Sum-rule bounds on the π polarizability of biuret

Biuret, C₂H₅N₃O₂, has the SMILES NC(=O)NC(N)=O, whose order numbers its heavy atoms. It is held planar, with these (y, z) in Å: N1 (−0.80, 2.09), C2 (0.04, 1.01), O3 (1.26, 1.13), N4 (−0.62, −0.22), C5 (−0.07, −1.52), N6 (1.28, −1.58), O7 (−0.83, −2.48), H on N1 (−1.80, 2.04), H on N1 (−0.36, 3.00), H on N6 (1.71, −2.49), H on N6 (1.83, −0.72). The other hydrogens lie on the outer bisectors, with N–H = 1.01 Å. Ĥ is the Coulomb Hamiltonian of 10 π electrons (44 more are frozen) in 7 orbitals: π₁² π₂² π₃² π₄² π₅² of Hartree–Fock (RHF) in cc-pVDZ, and the 2 virtual π combinations closest to the STO-3G space. Its rounded integrals define a finite-basis problem, not the continuum one. Energies are in Eh, with totals counted from E(RHF) = −391.821 Eh. The Fock levels are π₁ −0.641, π₂ −0.571 (24% on C5), π₃ −0.439 (54% on N1), π₄ −0.432 (57% on N4), π₅ −0.405 (49% on N6), π₆ 0.252 (40% on C2) and π₇ 0.343 (38% on C5). Percentages are uncertified weights of orbitals on atoms and, below, of vectors in excitations i → a of the RHF determinant (only the largest are listed).

ψ is the lowest of 196 ¹A′ states (in Cs). An excited state n, at ω above it, has strength s = |⟨n|Y|ψ⟩|², where Y sums the electrons' coordinates. Bound α_yy = 2Σs/ω, and likewise α_zz, in atomic units, from the sums m_k = Σsωᵏ, which are expectation values in ψ, and a sharp floor under ω. Bounds are rounded outwards. Widths are taken from the printed bounds; other table entries, intermediate steps and diagnostics use unrounded values.

Y takes ψ into 195 excited ¹A′ states, as 28% π₅ → π₆, 21% π₃ → π₆ and 20% π₃ → π₇. The lowest (80% π₄ → π₆) has ω ≥ Δ = 0.398. Both ψ and Δ come from an untimed diagonalization, and are then verified. The sums are m₀ = 3.94677, m₁ = 1.77257, m₂ = 0.817674 and m₃ = 0.397152. Putting every ω at Δ gives Unsöld's α_yy ≤ 2m₀/Δ = 7.8935/0.398 ≈ 19.9. The mean is a₁ = m₁/m₀ = 0.44912, so by convexity α_yy ≥ 7.8935/0.44912 ≈ 17.57. With the variance b₁² = m₂/m₀ − a₁² ≈ 0.00547, the worst case is a 2×2 matrix with elements a₁, b₁ and a* that has one level at Δ. That needs a* = 0.398 + 0.00547/(0.44912 − 0.398) ≈ 0.505, so α_yy ≤ 7.8935/(0.44912 − 0.00547/0.5049) ≈ 18.01. From m₃ the true element is a₂ ≈ 0.9375, and 7.8935/(0.44912 − 0.00547/0.9375) ≈ 17.806 is a lower bound again. In general the sums through m_2k fix k Lanczos steps, and α_yy = 2m₀/(a₁ − b₁²/(a₂ − b₂²/…)). As the derivatives of 1/ω alternate in sign, this is too low when cut off after a_k (Gauss), and too high when closed by the a* that puts a pole at Δ (Radau):
k | a_k | b_k | a* | α_yy ≥ | ≤ | width/middle
1 | 0.4491 | 0.07394 | 0.5049 | 17.57 | 18.01 | 2.5%
2 | 0.9375 | 0.3677 | 0.7106 | 17.806 | 17.867 | 0.34%
3 | 0.9180 | 0.2552 | 0.7119 | 17.8505 | 17.8565 | 0.034%
4 | 1.242 | 0.3657 | 0.6502 | 17.8537 | 17.8545 | 0.0045%

The 4 steps take 0.2 ms. At k = 2, Gauss puts the rounded strengths 3.862 at 0.438 and 0.085 at 0.948, and Radau 1.845 at 0.398, 2.078 at 0.486 and 0.024 at 1.214. The uncertified spectrum's main lines are 1.30 at 0.414 (68% π₅ → π₆), 1.55 at 0.428 (67% π₃ → π₆) and 0.808 at 0.514 (73% π₄ → π₇). Radau's pole at Δ gives 52% of its bound, but the real level only 3.9% of α_yy. The upper side has 21% of the unrounded slack. The oscillator strengths sum to 2m₁ = 3.55, against 10 active electrons.

Z takes ψ into 195 excited ¹A′ states, as 64% π₄ → π₆, 13% π₅ → π₆ and 6.6% π₅ → π₇. The lowest (80% π₄ → π₆) has ω ≥ Δ = 0.398. Here m₀ = 3.165, so α_zz ≤ 6.331/0.398 ≈ 16.0, and then:
k | a_k | b_k | a* | α_zz ≥ | ≤ | width/middle
1 | 0.4139 | 0.06015 | 0.6262 | 15.29 | 15.52 | 1.5%
2 | 1.130 | 0.3222 | 0.6039 | 15.416 | 15.439 | 0.15%
3 | 0.9329 | 0.3584 | 0.7886 | 15.4296 | 15.4328 | 0.021%

By each table's last row, the difference α_yy − α_zz lies in [2.4209, 2.4249], and its sign is settled at k = 1. At a frequency ν < 0.398, 2/ω becomes 1/(ω − ν) + 1/(ω + ν). At k = 4, the ν² coefficient of α_yy lies in [94.028, 94.102], and α_yy(ν) in:
ν | k = 1 | k = 2 | k = 4
0.12 | [18.92, 19.58] | [19.23, 19.36] | [19.3221, 19.3245]
0.24 | [24.6, 26.8] | [25.37, 25.93] | [25.738, 25.769]
0.36 | [49.1, 81.7] | [54.4, 70.1] | [60.6, 64.2]

Changing C5–N6 from 1.35 Å (moving its two sides rigidly), with new orbitals:
C5–N6 | Δ | m₀ | a₁ | b₁ | α_yy at k = 1 | at k = 4
1.20 Å | 0.408 | 3.975 | 0.4706 | 0.0785 | [16.89, 17.35] | [17.1952, 17.1960]
1.50 Å | 0.387 | 3.799 | 0.4409 | 0.0799 | [17.23, 17.75] | [17.5762, 17.5773]
1.60 Å | 0.381 | 3.665 | 0.4404 | 0.0845 | [16.64, 17.20] | [17.0273, 17.0285]

So α_yy is higher at 1.35 Å than at any other value shown.